Bound states of a network with six attractive vertices and three leads

The wires are AB, BD, EI, FH, JM of length 1; AC, CL, DE, DF, FG, GJ, GK, HI, IK, JL of length 2. Half-infinite leads start at E, F and I. A continuous ψ has the energy ∫ψ′² + Σαψ(vertex)², with α = −3 at F and G; α = −2 at B, C, D and K; α = 0 at E, I, J and M; α = 2 at A, H and L. Count the levels λ = −κ² below the continuum, and bound them.

Bounds on λ and κ are rounded outwards (lower ones down, upper ones up), and for the supersolution κ coth κℓ is rounded down and κ/sinh κℓ up. Percentages and factors come from the printed bounds, and are rounded up.

For given vertex values, named after the vertices, the least energy is approached with ψ linear on the wires and nearly constant on the leads:

7A²/2 − C² + 3E²/2 − F² − 3G²/2 + 7H²/2 + 2I² + 2J² − K² + 3L² + M² − 2AB − AC − 2BD − CL − DE − DF − 2EI − FG − 2FH − GJ − GK − HI − IK − JL − 2JM
= (M − J)² + (7/2)(A − 2B/7 − C/7)² − (2/7)(B + C/2 + 7D/2)² − (C − D/2 + L/2)² + (3/2)(E − D/3 − 2I/3)² + (7/2)(H − 2F/7 − I/7)² + (J − G/2 − L/2)² − (K + G/2 + I/2)² + 3(L − D/12 − G/12)² + (57/16)(D − 8F/57 − G/171 − 16I/171)² − (541/399)(F + 602G/1623 + 227I/1623)² − (8663/6492)(G − 2067I/8663)² + (41146/25989)I².

With five negative squares, there are exactly five negative levels.

Cutting every wire at its midpoint lowers all levels, and forcing ψ = 0 at a vertex's neighbours raises the lowest. Either way, each attractive vertex is left at the centre of a star, whose κ solves one equation.

vertex | cut star | pinned star
B | κ[2 tanh(κ/2)] = 2, κ ≤ 1.544 | unbound: Σ1/ℓ = 2 ≥ 2
C, K | κ[2 tanh(κ)] = 2, κ ≤ 1.2 | κ[2 coth(2κ)] = 2, κ ≥ 0.957
D | κ[tanh(κ/2) + 2 tanh(κ)] = 2, κ ≤ 1.005 | unbound: Σ1/ℓ = 2 ≥ 2
F | κ[1 + tanh(κ/2) + 2 tanh(κ)] = 3, κ ≤ 1.004 | κ[1 + coth(κ) + 2 coth(2κ)] = 3, κ ≥ 0.541
G | κ[3 tanh(κ)] = 3, κ ≤ 1.2 | κ[3 coth(2κ)] = 3, κ ≥ 0.957

So −2.39 ≤ λ₁ ≤ −0.915.

For given vertex values, the least energy plus κ²∫ψ² is a quadratic form. Its matrix Q has the diagonal α + κ×(leads) + Σκ coth κℓ and the off-diagonals −κ/sinh κℓ. At κ = 1.1, (κ coth κℓ, κ/sinh κℓ) is (1.374, 0.824) for ℓ = 1; (1.127, 0.247) for ℓ = 2. Rounded down and applied to (2, 8, 3, 5, 1, 4, 17, 1, 2, 2, 20, 1, 2), Q gives

A: 4.501×2 − 0.824×8 − 0.247×3 = 1.669
B: 0.748×8 − 0.824×(2 + 5) = 0.216
C: 0.254×3 − 0.247×(2 + 1) = 0.021
D: 1.628×5 − 0.824×8 − 0.247×(1 + 4) = 0.313
E: 3.601×1 − 0.247×5 − 0.824×2 = 0.718
F: 1.728×4 − 0.247×(5 + 17) − 0.824×1 = 0.654
G: 0.381×17 − 0.247×(4 + 2 + 20) = 0.055
H: 4.501×1 − 0.824×4 − 0.247×2 = 0.711
I: 4.728×2 − 0.824×1 − 0.247×(1 + 20) = 3.445
J: 3.628×2 − 0.247×(17 + 1) − 0.824×2 = 1.162
K: 0.254×20 − 0.247×(17 + 2) = 0.387
L: 4.254×1 − 0.247×(3 + 2) = 3.019
M: 1.374×2 − 0.824×2 = 1.1

Such a positive vector with no negative row (a supersolution) makes Q positive semidefinite, so λ₁ ≥ −1.21. In general Q has one negative pivot for each level below −κ². Take the pivots from A to M.

At κ = 1.089 they are 4.48, 0.582, 0.217, 0.408, 3.42, 1.53, 0.311, 3.98, 4.47, 3.40, 0.0033, 3.74, 0.362, and at 1.088 the negative one is K's −0.0015, so −1.1860 ≤ λ₁ ≤ −1.1837.
At κ = 1.042 they are 4.41, 0.517, 0.129, 0.072, 2.49, 0.186, −0.149, 10.1, 4.73, 3.48, 0.174, 0.718, 1.12, and at 1.041 the negative ones are F's −0.076 and L's −43, so −1.0858 ≤ λ₂ ≤ −1.0836.
At κ = 0.97 they are 4.31, 0.420, −0.0047, 2.44, 3.24, 1.25, −0.032, 4.91, 4.04, 5.24, 1.23, 0.043, 0.928, and at 0.969 the negative ones are C's −0.0065, G's −0.036 and L's −0.40, so −0.9409 ≤ λ₃ ≤ −0.9389.
At κ = 0.844 they are 4.13, 0.262, −0.236, −1.76, 3.03, 0.937, −0.400, 3.52, 3.59, 3.28, 0.0065, 4.03, 0.245, and at 0.843 the negative ones are C's −0.24, D's −1.8, G's −0.40 and M's −0.45, so −0.7124 ≤ λ₄ ≤ −0.7106.
At κ = 0.557 they are 3.79, −0.035, −0.363, 47.1, 2.35, 0.038, −5.37, −0.324, 3.19, 4.11, 0.151, 3.57, 0.079, and at 0.556 the negative ones are B's −0.036, C's −0.37, G's −5.7, H's −0.38 and M's −0.24, so −0.3103 ≤ λ₅ ≤ −0.3091.

Against those upper bounds, κ² of the deepest cut stars overstates the binding energies by at most a factor of 2.1, 33%, 54%, a factor of 2.1 and a factor of 3.3, and the supersolution, with κ set just above the numerical ground state's, overstates the first by at most 2.3%.